Stability against breakup of charges (−1, −1, −1, +4, −1) of masses (10, 1.5, 1.5, 1, 1)

Five point charges move in continuous three-dimensional space, with H = Σ pᵢ²/2mᵢ + Σᵢ<ⱼ qᵢqⱼ/rᵢⱼ and ħ = 1. Particles 1 to 5 have charges −1, −1, −1, +4, −1 and masses 10, 1.5, 1.5, 1, 1. E is the bottom of the spectrum, at zero total momentum, with identical particles symmetric in space. Labels such as 14 name groups of particles. Is there a bound state, and by how much?

All bounds are rounded outwards (lower ones down, upper ones up). Percentages come from the printed numbers and, except the first trial function's, are rounded down.

By the HVZ theorem the continuum starts at the lowest breakup into two fragments. A trial energy proves binding only against lower bounds on those. A fragment with no attraction counts as 0, and a pair with attraction −g/r and ν = 1/mᵢ + 1/mⱼ has −g²/(2ν). Triples are bounded below by a verified local energy (Barta) or by their pairs, and quadruples by a splitting into triples. Upper bounds come from Gaussians or from their own breakups. Rounded outwards:
14: g = 4, ν = 1.1, energy [−7.2728, −7.2727]
24, 34: g = 4, ν = 5/3, energy −4.8
45: g = 4, ν = 2, energy −4
124, 134: [−11.4737, −11.4529], at least 57% below its pair 14
145: [−10.5546, −10.5307], at least 44% below its pair 14
234: [−8.6648, −8.6521], at least 80% below its pair 24
245, 345: [−7.8611, −7.8494], at least 63% below its pair 24
1234: [−14.4647, −14.1058]
1245, 1345: [−13.6666, −13.3628]
2345: [−10.7354, −10.5464]

The breakups, up to symmetry, are:
fragments | their charges | energy
1234 + 5 | +1, −1 | [−14.4647, −14.1058]
1245 + 3 | +1, −1 | [−13.6666, −13.3628]
124 + 35 | +2, −2 | [−11.4737, −11.4529]
2345 + 1 | +1, −1 | [−10.7354, −10.5464]
145 + 23 | +2, −2 | [−10.5546, −10.5307]
234 + 15 | +2, −2 | [−8.6648, −8.6521]
245 + 13 | +2, −2 | [−7.8611, −7.8494]
235 + 14 | −3, +3 | [−7.2728, −7.2727]
125 + 34 | −3, +3 | −4.8
123 + 45 | −3, +3 | −4
1235 + 4 | −4, +4 | 0
The lowest is 1234 + 5. If the lowest breakup has oppositely charged fragments, their 1/r tail binds them. Here every breakup is of that type. So the system is bound whatever a trial function gives.

A first trial function is exp(−Σ aᵢⱼrᵢⱼ²), with a₁₄ = 3.4, a₂₄ = a₃₄ = 0.83, a₄₅ = 0.17 and the rest zero. Its kinetic energy is (3/2)Σaν ≈ (3/2)(3.4 × 1.1 + 2 × 0.83 × 5/3 + 0.17 × 2) ≈ 10.27. Each ⟨1/r⟩ is √(8/(πΩ)), where Ω is the pair's resistance in a network of conductances aᵢⱼ: Ω₁₂ = Ω₁₃ = 1.499, Ω₁₄ = 0.2941, Ω₁₅ = 6.176, Ω₂₃ = 2.410, Ω₂₄ = Ω₃₄ = 1.205, Ω₂₅ = Ω₃₅ = 7.087, Ω₄₅ = 5.882. The potential energy is 2 × 1.303 − 4 × 2.943 + 0.6421 + 1.028 − 8 × 1.454 + 2 × 0.5994 − 4 × 0.6580 ≈ −20.56. The total, about −10.29, is 29% short of −14.4647.

Sums of such Gaussians, symmetrized and with every aᵢⱼ locally optimized as a random search adds terms, under a growing cap on their widths, give in ball arithmetic the upper bounds U. Margins are relative, and rounded down.
Gaussians | U | margin below −14.4647 | below −14.1058 (no proof) | seconds
1 | −12.72 | −12.1% | −9.83% | 0.03
4 | −14.36 | −0.724% | 1.80% | 0.2
12 | −14.76 | 2.04% | 4.63% | 0.9
35 | −14.8727 | 2.82% | 5.43% | 2.2
100 | −14.8939 | 2.96% | 5.58% | 5.7
300 | −14.8969 | 2.98% | 5.60% | 29

U first passes −14.4647 with 12 Gaussians. The system is bound, by at least 0.432. A separate splitting of H into triples gives E ≥ −15.702, so the binding energy is at most 1.60.

In the last trial state (⟨1/r⟩ is rounded so as to raise the energy, and ⟨r⟩ is uncertified):
pairs | qᵢqⱼ | ⟨1/r⟩ | ⟨r⟩ | ⟨r⟩ of the pair alone
12, 13 | +1 | 1.9572 | 0.701 | –
14 | −4 | 3.8628 | 0.381 | 0.413
15 | +1 | 1.3408 | 1.09 | –
23 | +1 | 1.3930 | 0.960 | –
24, 34 | −4 | 2.1711 | 0.697 | 0.625
25, 35 | +1 | 1.0541 | 1.30 | –
45 | −4 | 1.4323 | 1.09 | 0.750